Anticommutation bounds for the Kitaev–Heisenberg model on a ring of 7 with one edge capped

With Pauli matrices X, Y, Z on 8 sites, H is the sum of
−2XᵢXⱼ + YᵢYⱼ + ZᵢZⱼ on i–j = 1–8, 2–3, 6–7
XᵢXⱼ − 2YᵢYⱼ + ZᵢZⱼ on i–j = 1–7, 2–8, 4–5
XᵢXⱼ + YᵢYⱼ − 2ZᵢZⱼ on i–j = 1–2, 3–4, 5–6
Bound its lowest eigenvalue E₀.

Bounds, including those on the stars' eigenvalues, are rounded outwards (lower ones down, upper ones up). Percentages come from the printed bounds.

The 27 terms alone give E₀ ≥ −9×2 − 18×1 = −36. If strings P anticommute in pairs, (Σ cP)² = Σ c². Split H into such groups, and add up their minima:
  −2X₁X₈ − 2Y₁Y₇ ≥ −√8
  Y₁Y₈ + Z₁Z₇ ≥ −√2
  Z₁Z₈ + X₂X₈ + Y₁Y₂ ≥ −√3
  −2X₂X₃ − 2Y₂Y₈ − 2Z₁Z₂ ≥ −√12
  Y₂Y₃ + Z₂Z₈ + X₁X₂ ≥ −√3
  Z₂Z₃ + X₃X₄ ≥ −√2
  −2X₆X₇ − 2Z₅Z₆ ≥ −√8
  Y₆Y₇ + X₅X₆ ≥ −√2
  Z₆Z₇ + X₁X₇ ≥ −√2
  X₄X₅ + Y₃Y₄ ≥ −√2
  −2Y₄Y₅ − 2Z₃Z₄ ≥ −√8
  Z₄Z₅ + Y₅Y₆ ≥ −√2
So E₀ ≥ −3×√8 − 6×√2 − 2×√3 − √12 ≥ −23.899.

Halving some terms between two groups does better:
  −2X₁X₈ − 2Y₁Y₇ − Z₁Z₂ ≥ −3
  Y₁Y₈ + Z₁Z₇ + 0.5X₁X₂ ≥ −1.5
  Z₁Z₈ + X₁X₇ + 0.5Y₁Y₂ ≥ −1.5
  −2X₂X₃ − 2Y₂Y₈ − Z₁Z₂ ≥ −3
  Y₂Y₃ + Z₂Z₈ + 0.5X₁X₂ ≥ −1.5
  Z₂Z₃ + X₂X₈ + 0.5Y₁Y₂ ≥ −1.5
  −2X₆X₇ − 2Z₅Z₆ ≥ −√8
  Y₆Y₇ + X₅X₆ ≥ −√2
  Z₆Z₇ + Y₅Y₆ ≥ −√2
  X₄X₅ + Y₃Y₄ ≥ −√2
  −2Y₄Y₅ − 2Z₃Z₄ ≥ −√8
  Z₄Z₅ + X₃X₄ ≥ −√2
So E₀ ≥ −2×3 − 4×1.5 − 2×√8 − 4×√2 ≥ −23.314.

Or split H into stars, each with half of each of one site's bonds. Their lowest eigenvalues are at least −2.225 for {1,2} and −1.68 for {3…8}, so E₀ ≥ −14.53.

From above, take a stabilizer state with Z₃Z₄ = +1 and Z₁Z₈ = Z₂Z₃ = Z₆Z₇ = Z₁Z₇ = Z₂Z₈ = Z₄Z₅ = −1. Then Z₁Z₂ = Z₁Z₈·Z₂Z₈ = +1 and Z₅Z₆ = Z₁Z₈·Z₂Z₃·Z₆Z₇·Z₁Z₇·Z₂Z₈·Z₄Z₅·Z₃Z₄ = +1. The other 18 terms average 0, as each anticommutes with one of these (X₁X₈ with Z₁Z₇, Y₁Y₈ with Z₁Z₇, X₂X₃ with Z₂Z₈, Y₂Y₃ with Z₂Z₈, X₆X₇ with Z₁Z₇, Y₆Y₇ with Z₁Z₇, X₁X₇ with Z₁Z₈, Y₁Y₇ with Z₁Z₈, …). So E₀ ≤ −3×2 − 6×1 = −12.

Diagonalization certifies −13.01128 ≤ E₀ ≤ −13.01127. Relative to that upper bound, the groups are 79% off, the stars 12% and the stabilizer state 7.8%. A moment bound minimizes ⟨H⟩ requiring only ⟨O†O⟩ ≥ 0, for O in the span of 1 and:
  the 24 single Paulis (84 moments after symmetry): E₀ ≥ −34.275, 163% off
  the 27 terms, knowing only which anticommute (Lovász): E₀ ≥ −23.314, 79% off
  the terms, with their true products (270 moments): E₀ ≥ −14.023, 7.8% off
  + all strings on a site or bond (588 moments, 0.1 s): E₀ ≥ −13.488, 3.7% off
  + products of touching terms (1854 moments, 2 s): E₀ ≥ −13.094, 0.64% off
  + products of any two terms (4305 moments, 35 s): E₀ ≥ −13.01128, <0.001% off

Uncertified means of each type of term:
term | Lovász | last relaxation | a ground state
XX on 1–8, 2–3, 6–7 | 0.680 | 0.756 | 0.756
YY on 1–8, 2–3, 6–7 | −0.680 | −0.177 | −0.177
ZZ on 1–8, 2–3, 6–7 | −0.680 | 0.072 | 0.072
XX on 1–7, 2–8, 4–5 | −0.680 | −0.404 | −0.404
YY on 1–7, 2–8, 4–5 | 0.680 | 0.505 | 0.505
ZZ on 1–7, 2–8, 4–5 | −0.680 | −0.051 | −0.051
XX on 1–2, 3–4, 5–6 | −0.582 | −0.334 | −0.334
YY on 1–2, 3–4, 5–6 | −0.582 | −0.125 | −0.125
ZZ on 1–2, 3–4, 5–6 | 0.582 | 0.398 | 0.398